The anatomy of a DQG certificate for quartet VS, (9e, 9o)

The bond length is set to 2.04 Å. H is the Coulomb Hamiltonian of 9 electrons in the 9 natural orbitals of a ⁴A₂ CASSCF/cc-pVTZ solution, with 15 inner orbitals (9 a₁, 3 b₁, 3 b₂) kept full. This finite model is defined by its integrals in double precision, and its lower bounds say nothing about the continuum.

Orbitals (C2v labels; main atomic weights):
1 (b₁), 2 (b₂): π; S 3p 80%, V 3d 18%
3 (a₁): σ; S 3p 76%, V 3d 17%
4 (a₁), 5 (a₂): V 3dδ
6 (a₁): σ on V; V 4s 55%, V 3d 40%
7 (a₁): σ*; V 3d 37%, V 4s 32%
8 (b₁), 9 (b₂): π*; V 3d 74%, S 3p 19%

The determinant Φ with occupations |222111000⟩ and unpaired spins up lies at −1340.3978 hartree. E is H's lowest quartet eigenvalue, in millihartree (mEh) from there, and −E will be called the correlation energy. Which spin and symmetry blocks of the D, Q and G conditions carry the lower bound, and which squares hold its slack?

Energy bounds are rounded outwards (lower ones down, upper ones up). The gaps and percentages that follow come from the printed numbers, except the channels' shares in Φ and Ψ, which are rounded to add up to 100%.

⟨H⟩ is linear in the one- and two-electron density matrices (the moments), so its minimum under conditions that every state obeys is a lower bound, here certified in interval arithmetic. The minimizing moments are called the optimum. With annihilators a, occupations n = a†a and their total N, ⟨B†B⟩ ≥ 0 for any linear combination B of monomials aa (D), a†a† (Q) or a†a (G). For aaa (T1) or a†aa (T2), the three-electron terms cancel in ⟨B†B + BB†⟩ ≥ 0. T2′ is ⟨B†B + CC†⟩ ≥ 0, where C is of type a†aa and B adds single annihilators to it. The moments are averaged over the quartet (Φ's and Ψ's below, too), and obey the sum rules ⟨S²⟩ = 15/4 and ⟨X(N − 9)⟩ = 0 for X = 1 or a†a. So the 9 electrons form 21/2 singlet and 51/2 triplet pairs, as do the 9 holes. The singlet operators are P(p,q) = (a_p↑a_q↓ + a_q↑a_p↓)/√2, P(p,p) = a_p↑a_p↓ and C(p,q) = (a†_p↑a_q↑ + a†_p↓a_q↓)/√2, and the triplets are represented by R(p,q) = a_p↑a_q↑ and M(p,q) = a†_p↑a_q↓. Each condition thus splits into a singlet and a triplet channel, which are matrices with a row for each operator.

Full CI (1,472 ⁴A₂ functions) gives a state Ψ with the leading weights |222111000⟩ 0.842, |221111100⟩ 0.026, |112111011⟩ 0.017, |121111110⟩ 0.017, |211111101⟩ 0.017, |122111010⟩ 0.016 and occupations 1.918, 1.918, 1.909, 0.996, 0.996, 0.995, 0.097, 0.086, 0.086. Ψ proves E ≤ −114.21 and is numerically exact, so a lower bound's gap to that is its own slack. DQG gives E ≥ −143.0 in 0.6 s, a gap of 28.79 mEh, or 25% of the correlation energy.

The multipliers found write H − L = Σ w B†B, with L the bound and w ≥ 0 in mEh, up to the sum rules and the spin average. So in Φ the squares add up to −L = 143 mEh. These are the largest, with the leading terms of each normalized B (all such details are uncertified).
block | terms of B that annihilate Φ | its other terms | w | ⟨B†B⟩ in Φ | product
G singlet A₁ | 0.40 C(3,7) − 0.35 C(1,8) − 0.35 C(2,9) + … | 0.38 C(4,4) + 0.38 C(5,5) − 0.18 C(1,1) − 0.18 C(2,2) + 0.16 C(6,6) + … | 1192 | 0.084 | 100
G triplet A₁ | 0.53 M(3,7) − 0.52 M(1,8) − 0.52 M(2,9) + … | −0.09 M(4,4) − 0.09 M(5,5) − 0.09 M(6,6) + 0.08 M(8,1) + 0.08 M(9,2) + … | 220 | 0.036 | 7.92
G singlet A₁ | 0.69 C(6,7) + 0.34 C(3,6) + 0.19 C(3,7) + … | 0.46 C(6,6) − 0.17 C(3,3) + 0.16 C(6,3) + 0.14 C(7,6) + … | 164 | 0.025 | 4.10
Q singlet A₁ | 0.55 P†(1,1) + 0.55 P†(2,2) + 0.49 P†(3,3) + … | 0.10 P†(8,8) + 0.10 P†(9,9) + 0.09 P†(7,7) + … | 127 | 0.031 | 3.94
That is 81% of the sum.

In Ψ they add up to the gap, and the bound would be exact if every B annihilated Ψ. These are the largest there.
block | terms of B that annihilate Φ | its other terms | w | ⟨B†B⟩ in Ψ | product
G singlet A₁ | 0.40 C(3,7) − 0.35 C(1,8) − 0.35 C(2,9) + … | 0.38 C(4,4) + 0.38 C(5,5) − 0.18 C(1,1) − 0.18 C(2,2) + 0.16 C(6,6) + … | 1192 | 0.0061 | 7.27
G triplet A₁ | 0.53 M(3,7) − 0.52 M(1,8) − 0.52 M(2,9) + … | −0.09 M(4,4) − 0.09 M(5,5) − 0.09 M(6,6) + 0.08 M(8,1) + 0.08 M(9,2) + … | 220 | 0.0079 | 1.74
G singlet A₁ | 0.69 C(6,7) + 0.34 C(3,6) + 0.19 C(3,7) + … | 0.46 C(6,6) − 0.17 C(3,3) + 0.16 C(6,3) + 0.14 C(7,6) + … | 164 | 0.0098 | 1.61
G singlet A₁ | −0.38 C(3,7) − 0.37 C(7,7) + 0.23 C(3,6) + … | 0.47 C(4,4) + 0.47 C(5,5) − 0.29 C(3,3) − 0.14 C(6,6) + 0.11 C(8,1) + … | 81.5 | 0.017 | 1.39
That is 42% of the sum.

Each channel's share of those two sums, over all its squares before rounding, and the bound without it:
channel | rows | in Φ | in Ψ | E ≥ without it | factor on the gap
D singlet | 45 | 4% | 9% | −161.2 | ×1.63
D triplet | 36 | 1% | 2% | −143.2 | ×1.01
Q singlet | 45 | 4% | 4% | −147.5 | ×1.16
Q triplet | 36 | 1% | 6% | −144.5 | ×1.05
G singlet | 81 | 82% | 65% | −1669 | ×54.0
G triplet | 81 | 8% | 14% | −149.7 | ×1.23

Without the G singlet, the optimum violates G, for example on orbitals 8, 9 [π*]. For B = a†₈↑a₉↑, B†B = (1−n₈↑)n₉↑ = n₉↑ − n₈↑n₉↑ has the mean 0.036 in Ψ, but −0.193 in that optimum.

Without the D singlet, the optimum violates D, for example on orbitals 6 [σ on V] and 7 [σ*]. Take B₁ = a₆↓a₆↑ and B₂ = a₇↓a₇↑.
rounded mean of | Ψ | optimum
B₁†B₁ = n₆↑n₆↓ | 0.002 | 0.057
B₂†B₂ = n₇↑n₇↓ | 0.013 | 0.045
B₁†B₂ = a†₆↑a†₆↓a₇↓a₇↑ | −0.001 | −0.124
In the last column the cross term's size exceeds the Cauchy–Schwarz limit √(0.057×0.045) = 0.051. For B = B₁ + B₂, ⟨B†B⟩ = 0.057 + 0.045 − 2×0.124 = −0.146, against 0.013 in Ψ.

Without the G triplet, the optimum violates G, for example on orbitals 3 [σ] and 7 [σ*]. Take B₁ = a†₃↑a₃↓ and B₂ = a†₇↑a₇↓.
rounded mean of | Ψ | optimum
B₁†B₁ = (1−n₃↑)n₃↓ = n₃↓ − n₃↑n₃↓ | 0.034 | 0.022
B₂†B₂ = (1−n₇↑)n₇↓ = n₇↓ − n₇↑n₇↓ | 0.036 | 0.006
B₁†B₂ = a†₃↓a₃↑a†₇↑a₇↓ = a†₃↓a†₇↑a₇↓a₃↑ | −0.013 | −0.024
In the last column the cross term's size exceeds the Cauchy–Schwarz limit √(0.022×0.006) = 0.011. For B = B₁ + B₂, ⟨B†B⟩ = 0.022 + 0.006 − 2×0.024 = −0.020, against 0.044 in Ψ.

Without the Q singlet, the optimum violates Q, for example on orbitals 1 [π] and 8 [π*]. Take B₁ = a†₈↑a†₈↓ and B₂ = a†₁↑a†₁↓.
rounded mean of | Ψ | optimum
B₁†B₁ = (1−n₈↑)(1−n₈↓) = 1 − n₈↑ − n₈↓ + n₈↑n₈↓ | 0.926 | 0.891
B₂†B₂ = (1−n₁↑)(1−n₁↓) = 1 − n₁↑ − n₁↓ + n₁↑n₁↓ | 0.012 | 0.011
B₁†B₂ = a₈↓a₈↑a†₁↑a†₁↓ = a†₁↑a†₁↓a₈↓a₈↑ | −0.092 | −0.151
In the last column the cross term's size exceeds the Cauchy–Schwarz limit √(0.891×0.011) = 0.099. For B = B₁ + 5B₂, ⟨B†B⟩ = 0.891 + 25×0.011 − 10×0.151 = −0.344, against 0.306 in Ψ.

Without the Q triplet, the optimum violates Q, for example on orbitals 1, 2 [π]. For B = a†₁↑a†₂↑, B†B = (1−n₁↑)(1−n₂↑) = 1 − n₁↑ − n₂↑ + n₁↑n₂↑ has the mean 0.005 in Ψ, but −0.006 in that optimum.

Dropping a single symmetry block of G gives these lower bounds, and factors on the gap.
symmetry | rows | singlet | triplet
A₁ | 25 | −1618 (×52.2) | −149.6 (×1.23)
A₂ | 16 | −152.3 (×1.32) | −143.0 (×1.00)
B₁ | 20 | −151.2 (×1.28) | −143.3 (×1.01)
B₂ | 20 | −151.2 (×1.28) | −143.3 (×1.01)

Adding three-index channels to DQG, one at a time:
added | rows | E ≥ | gap closed | seconds
T1 doublet | 240 | −132.59 | 36% | 1.2
T1 quartet | 84 | −142.3 | 2.4% | 0.6
T2′ doublet | 738 | −119.55 | 81% | 6.0
T2′ quartet | 324 | −139.2 | 13% | 1.3
all four | 1386 | −119.52 | 82% | 6.3